XY network of six spins with a mode that stretches two bonds

With Pauli matrices X, Y, Z, and no cut-off on the quanta, whose energy is the unit,
H = h + a†a + gV(a + a†), g = 0.5,
h = X₁ + X₂ + X₃ + X₄ + X₅ + X₆ + X₁X₂ + Y₁Y₂ + X₂X₃ + Y₂Y₃ + X₂X₄ + Y₂Y₄ + X₂X₆ + Y₂Y₆ + X₃X₄ + Y₃Y₄ + X₃X₅ + Y₃Y₅ + X₄X₅ + Y₄Y₅,
V = X₂X₆ + Y₂Y₆ + X₃X₄ + Y₃Y₄.
Enclose the lowest energy E.

Bounds are rounded outwards (lower ones down, upper ones up). Gaps come from the printed numbers.

h has the lowest level −8.369. With |A|² = A†A, dropping |a + gV|² leaves h − 0.25V² ≥ −10.362, where
V² = 4 − 2(Z₂Z₆ + Z₃Z₄) + 2(X₂X₃X₄X₆ + X₂Y₃Y₄X₆ + Y₂X₃X₄Y₆ + Y₂Y₃Y₄Y₆).
The bound ignores the commutators
C = [h, V] = 2i(Y₂Z₆ + Z₂Y₆ + Y₃Z₄ + Z₃Y₄) + 2i(X₁Z₂Y₆ − Y₁Z₂X₆ + X₂Y₃Z₄ + X₂Z₃Y₄ − Y₂X₃Z₄ − Y₂Z₃X₄ + Z₂X₃Y₆ − Z₂Y₃X₆ + Z₂X₄Y₆ − Z₂Y₄X₆ − X₃Z₄Y₅ + Y₃Z₄X₅ − Z₃X₄Y₅ + Z₃Y₄X₅),
D = [V, C] = −4(X₂ + X₃ + X₄ + X₆) − 4(X₁X₂ + Y₁Y₂ + X₃X₅ + Y₃Y₅ + X₄X₅ + Y₄Y₅) − 8(X₂X₃ + Y₂Y₃ + X₂X₄ + Y₂Y₄) + 8(Z₂X₃Z₄X₆ + Z₂Y₃Z₄Y₆ + Z₂Z₃X₄X₆ + Z₂Z₃Y₄Y₆),
C†C = 72 + 8(X₁ + X₃ + X₄) + 16(X₂ + X₅) + 8(X₁X₃ + Y₁Y₃ + X₁X₄ + Y₁Y₄ − Z₁Z₆ − Z₂Z₃ − Z₂Z₄ + X₂X₆ − Z₃Z₅ − Z₃Z₆ − Z₄Z₅ − Z₄Z₆) + 16(X₂X₅ + Y₂Y₅) + 32X₃X₄ + 24Y₃Y₄ + 8(X₁X₂X₆ + Y₁X₂Y₆ + Y₂X₃Y₄ + Y₂Y₃X₄ + X₂X₃X₆ + X₂Y₃Y₆ − Z₂Z₃X₆ + X₂X₄X₆ + X₂Y₄Y₆ − Z₂Z₄X₆ + X₃Y₄Y₅ + Y₃X₄Y₅ − X₃Z₄Z₆ − Z₃X₄Z₆) + 16(X₂X₃X₄ + X₃X₄X₅) + 16(X₂X₃X₄X₅ + Y₂Y₃Y₄Y₅ + X₂X₃X₄X₆ − X₂Z₃Z₄X₆ + Y₂Y₃Y₄Y₆ − Y₂Z₃Z₄Y₆) + 8(X₂X₃Y₄Y₅ + X₂Y₃X₄Y₅ + Y₂X₃Y₄X₅ + Y₂Y₃X₄X₅ + X₂X₃Y₄Y₆ + X₂Y₃X₄Y₆ + Y₂X₃Y₄X₆ + Y₂Y₃X₄X₆ + Y₂Y₃Z₄Z₆ + Y₂Z₃Y₄Z₆ + Z₂Y₃Z₄Y₆ + Z₂Z₃Y₄Y₆ − Z₂Z₃X₅X₆ − Z₂Z₃Y₅Y₆ − Z₂Z₄X₅X₆ − Z₂Z₄Y₅Y₆) + 8(X₁Z₂Y₃Z₄Y₆ + X₁Z₂Z₃Y₄Y₆ − Y₁Z₂Y₃Z₄X₆ − Y₁Z₂Z₃Y₄X₆ − Y₂X₃Z₄Y₅Z₆ + Y₂Y₃Z₄X₅Z₆ − Y₂Z₃X₄Y₅Z₆ + Y₂Z₃Y₄X₅Z₆ − Z₂X₃Z₄Y₅Y₆ + Z₂Y₃Z₄X₅Y₆ − Z₂Z₃X₄Y₅Y₆ + Z₂Z₃Y₄X₅Y₆) − 8(X₁Z₂X₃Z₄Y₅Y₆ − X₁Z₂Y₃Z₄X₅Y₆ + X₁Z₂Z₃X₄Y₅Y₆ − X₁Z₂Z₃Y₄X₅Y₆ − Y₁Z₂X₃Z₄Y₅X₆ + Y₁Z₂Y₃Z₄X₅X₆ − Y₁Z₂Z₃X₄Y₅X₆ + Y₁Z₂Z₃Y₄X₅X₆).

Eigenstates have ⟨[H, Va]⟩ = ⟨(C − V)a − gV²⟩ = 0. Adding cg times this and its adjoint turns the square into |a + g(1 − c)V − gcC|², and leaves h − g²[(1 + c²)V² − c(1 − c)D + c²C†C]. Its lowest level, a lower bound on E for any c, is at least −10.350 at c = 0.02, −10.346 at 0.03, −10.342 at 0.05, −10.356 at 0.1 and −10.404 at 0.15 (near the best of eleven values tried, 30 ms in all). For c = 0.05 the operator is
h − 0.250625V² + 0.011875D − 0.000625C†C.

The adiabatic bound works with the coordinate q = (a + a†)/2 instead. The zero-point energy of an oscillator of frequency κ gives a†a ≥ (1 − κ²)q² − (1 − κ)/2, and what is left can be minimized at each q. The lowest level of h + qV is concave in q, so it lies above its chords, and its slope is at most 4 in size. At q = −2.4, −2, …, 2.4 it is at least −10.357, −9.466, −8.842, −8.47, −8.297, −8.274, −8.37, −8.566, −9.679, −11.2, −12.743, −14.3, −15.867. With κ = 0.05 the worst piece is −6.515 − 3.8925q + 0.9975q² − 0.475, at q ≈ 1.951, so E ≥ −10.788. A finer and wider grid gives −10.787 at κ = 0.05, and a coherent state at q = 2 gives E ≤ −10.299.

Ritz gives −8.469 with 1 quantum, −8.915 with 2, −9.755 with 4, −10.258 with 8 and −10.3092237 with 16. From below, E ≥ x if every 64×64 pivot Fₙ = h + n − x − (n + 1)g²VFₙ₊₁⁻¹V is positive, where a completed square shows Fₙ ≥ n/2 for large n. With that and Ritz at 30 quanta, E is in [−10.3092310, −10.3092309] (0.2 s). Relative to the shift from h's level (≈ 1.94) the gaps are 2.7% (square), 1.7% (commutator) and 25% (adiabatic).

uncertified means | h | V² | D | C†C
lowest level at c = 0 | −6.56 | 15.19 | 3.04 | 7.91
at c = 0.05 | −6.54 | 15.28 | 2.87 | 7.91
Ritz state, with ⟨a†a⟩ ≈ 3.8 | −6.50 | 15.40 | 2.57 | 8.09

As g varies, with the lower bounds on the left:
g | square | commutator (c) | adiabatic (κ) | E | coherent state
0.125 | −8.406 | −8.384 (0.1) | −8.424 (0.93) | [−8.376, −8.375] | −8.371
0.25 | −8.516 | −8.429 (0.1) | −8.556 (0.7) | [−8.396, −8.395] | −8.378
0.375 | −8.728 | −8.709 (0.05) | −9.138 (0.1) | [−8.677, −8.676] | −8.666
0.5 | −10.362 | −10.342 (0.05) | −10.787 (0.05) | [−10.310, −10.309] | −10.299
0.75 | −15.214 | −15.198 (0.03) | −15.668 (0.05) | [−15.174, −15.173] | −15.169
1 | −22.136 | −22.125 (0.02) | −22.607 (0) | [−22.108, −22.107] | −22.106